Casimir bounds for Fe₁₄ as a hexacapped hexagonal bipyramid

All 14 sites are Fe³⁺ (s = 5/2). H = Σ J Sᵢ·Sⱼ over 36 bonds (model values, cm⁻¹):
J = 60 on 1–13, 1–14, 2–13, 2–14, 3–13, 3–14, 4–13, 4–14, 5–13, 5–14, 6–13, 6–14
J = 50 on 1–7, 1–12, 2–7, 2–8, 3–8, 3–9, 4–9, 4–10, 5–10, 5–11, 6–11, 6–12, 7–13, 8–14, 9–13, 10–14, 11–13, 12–14
J = 20 on 1–2, 1–6, 2–3, 3–4, 4–5, 5–6
Bound E₀, the lowest of its 7.8×10¹⁰ energies, by splitting H into solvable pieces.

Bounds, including those in the coupled state's steps, are rounded outwards (lower ones down, upper ones up). Gaps, the slack and its shares come from the printed numbers.

If H is a sum of pieces, E₀ is at least the sum of their lowest eigenvalues. S(A) sums the spins on the sites A, so S(A)² = Σ s(s+1) + 2Σ Sᵢ·Sⱼ. Two such spins of sizes a and b, coupled to c (written a ⊗ b → c), have S(A)·S(B) = [c(c+1) − a(a+1) − b(b+1)]/2. Images are under the 12 symmetries generated by (2 6)(3 5)(7 12)(8 11)(9 10)(13 14) and (1 2)(3 6)(4 5)(8 12)(9 11).

Minimizing each bond, E₀ ≥ −6×20×(5/2)×(5/2 + 1) − 18×50×(5/2)×(5/2 + 1) − 12×60×(5/2)×(5/2 + 1) = −15225. That would need S₁₃·S(1…7,9,11) = −9×8.75 = −78.75, below its minimum −58.75.

A star is a site with some of its neighbours. A linear program shares the couplings among stars:
  30 S₁₃·S(1…7,9,11) ≥ −30×(5/2)×(45/2 + 1) = −1762.5; likewise S₁₄·S(1…6,8,10,12)
  10 S₁·S(2,7,12,13,14) ≥ −10×(5/2)×(25/2 + 1) = −337.5 [12 images]
  10 S₁·S(7,12,13,14) ≥ −10×(5/2)×(10 + 1) = −275 [6 images]
  20 S₇·S(1,2,13) ≥ −20×(5/2)×(15/2 + 1) = −425 [6 images]
Pairs in several pieces get their full J: 2×10 = 20 on 1–2; 20 + 3×10 = 50 on 1–7; 30 + 3×10 = 60 on 1–13; 30 + 20 = 50 on 7–13 (and pairs equivalent by symmetry). So E₀ ≥ −2×1762.5 − 12×337.5 − 6×275 − 6×425 = −11775. No weights do better: ⟨Sᵢ·Sⱼ⟩ = −6.25 on 1–2; −175/24 on 1–7; −155/24 on 1–13; −20/3 on 7–13 (and images) obeys all such inequalities at this energy. But it makes S(1,2,7,13)² = 35 + 2×(−6.25 − 2×175/24 − 2×155/24 − 20/3) = −275/6, below its minimum 0.

Adding triangles and tetrahedra:
  10 S₁₃·S(1…6) ≥ −10×(5/2)×(15 + 1) = −400; likewise S₁₄·S(1…6)
  25 S(1,2,7,13)² ≥ 0 [6 images]
  −30 S₁·S₂ ≥ −30×(5/2)×(5/2) = −187.5; likewise S₁·S₆, S₂·S₃, S₃·S₄, S₄·S₅ and S₅·S₆
Pairs in several pieces get their full J: 50 − 30 = 20 on 1–2; 50 + 10 = 60 on 1–13 (and pairs equivalent by symmetry). Subtract the squares' s(s+1) terms, 600×8.75 = 5250. So E₀ ≥ −2×400 − 6×187.5 − 5250 = −7175. Bicliques such as S(13,14)·S(1…6) gain nothing.

S(A)², S(B)² and S(A)·S(B) commute, so mixed pieces are solvable too, bonded or not:
  8.6 S₁₃·S(1…7,9) + 1.2 S(1…7,9)² is least at 5/2 ⊗ 8 → 11/2: 8.6×(−22.5) + 1.2×72 = −107.1 [6 images]
  −1.2 S(1,2)·S(3,4,5,10) + 0.3 S(1,2)² + 0.6 S(3,4,5,10)² is least at 5 ⊗ 5 → 10: −1.2×25 + 0.3×30 + 0.6×30 = −3 [12 images]
  −2.4 S(1,2,7)·S(3,4,9) + 1.1 S(1,2,7)² + 1.1 S(3,4,9)² is least at 1/2 ⊗ 1/2 → 1: −2.4×0.25 + 1.1×0.75 + 1.1×0.75 = 1.05 [6 images]
  31.2 S₁·S(7,12,13,14) + 4 S(7,12,13,14)² is least at 5/2 ⊗ 9 → 13/2: 31.2×(−25) + 4×90 = −420 [6 images]
  −4 S(7,13)·S(3,8,14) + 0.7 S(7,13)² + 3.5 S(3,8,14)² is least at 5 ⊗ 5/2 → 15/2: −4×12.5 + 0.7×30 + 3.5×8.75 = 1.625 [12 images]
  −4.8 S₁·S₃ ≥ −4.8×(5/2)×(5/2) = −30; likewise S₁·S₅, S₂·S₄, S₂·S₆, S₃·S₅ and S₄·S₆
  0.2 S₁·S₇ ≥ −0.2×(5/2)×(5/2 + 1) = −1.75 [12 images]
  0.4 S₁·S₈ ≥ −0.4×(5/2)×(5/2 + 1) = −3.5 [12 images]
Pairs in several pieces get their full J: 6×2.4 + 2×2.2 + 4×1.2 + 2×0.6 − 2×1.2 − 2.4 = 20 on 1–2; 6×2.4 + 2×1.2 − 6×1.2 − 2×2.4 − 4.8 = 0 on 1–3; 6×2.4 − 8×1.2 − 2×2.4 = 0 on 1–4; 31.2 + 7 + 2×2.4 + 2×2.2 + 2×1.2 + 0.2 = 50 on 1–7; 2×2.4 + 1.2 + 0.4 − 2.4 − 4 = 0 on 1–8; 2×2.4 − 2×1.2 − 2.4 = 0 on 1–9; 31.2 + 3×8.6 + 7 − 4 = 60 on 1–13; 8 − 2×4 = 0 on 7–8; 2.4 − 2.4 = 0 on 7–9; 2×8.6 + 2×8 + 2×7 + 2×1.4 = 50 on 7–13; 2×8 − 4×4 = 0 on 7–14; 6×8 − 12×4 = 0 on 13–14 (and pairs equivalent by symmetry). Subtract the squares' s(s+1) terms, 372×8.75 = 3255. So E₀ ≥ −6×107.1 − 12×3 + 6×1.05 − 6×420 + 12×1.625 − 6×30 − 12×1.75 − 12×3.5 − 3255 = −6670.8.

Any state's mean energy bounds E₀ from above. A collinear state with 7…14 down frustrates 1–2, 1–6, 2–3, 3–4, 4–5, 5–6, 7–13, 8–14, 9–13, 10–14, 11–13, 12–14 and gives −12×375 − 12×312.5 + 6×125 + 6×312.5 = −5625. In a coupled state Sᵢ acts as gᵢS(A) (projection theorem), with g = 1 at first. Joining A to B adds the energy K times the product S(A)·S(B), where K = Σ J gᵢgⱼ over the bonds between them:
  Align S(1,2) to 5: g = 1/2, inner bonds 20×6.25 = 125.
  Align S(8,9,13,14) to 10: g = 1/4, inner bonds 2×50×6.25 = 625.
  S₃ with S(8,9,13,14), 5/2 ⊗ 10 → 15/2: product (63.75 − 8.75 − 110)/2 = −27.5, K = 2×50×(1/4) + 2×60×(1/4) = 55, energy −1512.5; g scales by (8.75 − 27.5)/63.75 = −5/17 and 22/17.
  S(3,8,9,13,14) with S₁₀, 15/2 ⊗ 5/2 → 10: product (110 − 63.75 − 8.75)/2 = 18.75, K = 50×(11/34) = 275/17, energy 20625/68; g scales by (63.75 + 18.75)/110 = 3/4 and 1/4.
  S(3,8,9,10,13,14) with S₄, 10 ⊗ 5/2 → 15/2: product (63.75 − 110 − 8.75)/2 = −27.5, K = 20×(−15/68) + 50×(33/136) + 50×(1/4) + 2×60×(33/136) = 3355/68, energy < −1356.801; g scales by (110 − 27.5)/63.75 = 22/17 and −5/17.
  S(3,4,8,9,10,13,14) with S₁₁, 15/2 ⊗ 5/2 → 10: product (110 − 63.75 − 8.75)/2 = 18.75, K = 50×(363/1156) = 9075/578, energy < 294.388; g scales by (63.75 + 18.75)/110 = 3/4 and 1/4.
  S(3,4,8,9,10,11,13,14) with S₅, 10 ⊗ 5/2 → 15/2: product (63.75 − 110 − 8.75)/2 = −27.5, K = 20×(−15/68) + 50×(33/136) + 50×(1/4) + 2×60×(1089/4624) > 48.48183, energy < −1333.250; g scales by (110 − 27.5)/63.75 = 22/17 and −5/17.
  S(3,4,5,8,9,10,11,13,14) with S₁₂, 15/2 ⊗ 5/2 → 10: product (110 − 63.75 − 8.75)/2 = 18.75, K = 50×(11979/39304) < 15.23891, energy < 285.730; g scales by (63.75 + 18.75)/110 = 3/4 and 1/4.
  S(3,4,5,8…14) with S₆, 10 ⊗ 5/2 → 15/2: product (63.75 − 110 − 8.75)/2 = −27.5, K = 20×(−15/68) + 50×(33/136) + 50×(1/4) + 2×60×(35937/157216) > 47.65062, energy < −1310.392; g scales by (110 − 27.5)/63.75 = 22/17 and −5/17.
  S(3,4,5,6,8…14) with S₇, 15/2 ⊗ 5/2 → 10: product (110 − 63.75 − 8.75)/2 = 18.75, K = 50×(395307/1336336) < 14.79071, energy < 277.326; g scales by (63.75 + 18.75)/110 = 3/4 and 1/4.
  S(1,2) with S(3…14), 5 ⊗ 10 → 5: product (30 − 30 − 110)/2 = −55, K > 46.51316, energy < −2558.223.
So E₀ ≤ 125 + 625 − 1512.5 + 20625/68 − 1356.801 + 294.388 − 1333.250 + 285.730 − 1310.392 + 277.326 − 2558.223 < −6160.4, with S = 5.

method | certified E₀ | relative gap to −6362.3
36 bonds | ≥ −15225.0 | 139%
+ 1370 stars | ≥ −11775.0 | 85%
+ 36 triangles and tetrahedra | ≥ −7175.0 | 13%
+ 129 bicliques | ≥ −7175.0 | 13%
72 pieces as above | ≥ −6670.8 | 4.8%
best mixed pieces found on pairs, ≤ 6 connected sites, stars or bicliques (0.2 s) | ≥ −6587.2 | 3.5%
SDP, ⟨O†O⟩ ≥ 0 for O linear in the spins (13 moments, <0.1 s) | ≥ −7875.1 | 24%
SDP, O quadratic (412 moments, 0.7 s) | ≥ −6384.0 | 0.34%
collinear | ≤ −5625.0 | 12%
coupled | ≤ −6160.4 | 3.2%
matrix-product state (80 multiplets kept, S = 5, 8 s) | ≤ −6362.3 | 0

Uncertified ⟨Sᵢ·Sⱼ⟩, averaged over images, in the matrix-product state (coupled state in brackets): 5.94 (6.01) on 1–2, −6.87 (−6.74) on 1–7, −6.43 (−6.42) on 1–13, 5.58 (5.95) on 7–13. The last split's slack, −6362.3 + 6670.8 = 308.5, divides among its pieces by how far their means in that state (from unrounded correlations) exceed their minima:
piece | mean | minimum | share with images
−4 S(7,13)·S(3,8,14) + 0.7 S(7,13)² + 3.5 S(3,8,14)² | 12.4 | 1.625 | 42%
−2.4 S(1,2,7)·S(3,4,9) + 1.1 S(1,2,7)² + 1.1 S(3,4,9)² | 8.1 | 1.05 | 14%
31.2 S₁·S(7,12,13,14) + 4 S(7,12,13,14)² | −413.5 | −420 | 13%
−1.2 S(1,2)·S(3,4,5,10) + 0.3 S(1,2)² + 0.6 S(3,4,5,10)² | −0.03 | −3 | 12%
8.6 S₁₃·S(1…7,9) + 1.2 S(1…7,9)² | −103.0 | −107.1 | 8%
−4.8 S₁·S₃ | −27.1 | −30 | 6%
0.4 S₁·S₈ | −2.2 | −3.5 | 5%
0.2 S₁·S₇ | −1.4 | −1.75 | 1%
Rounding makes the shares total 101%.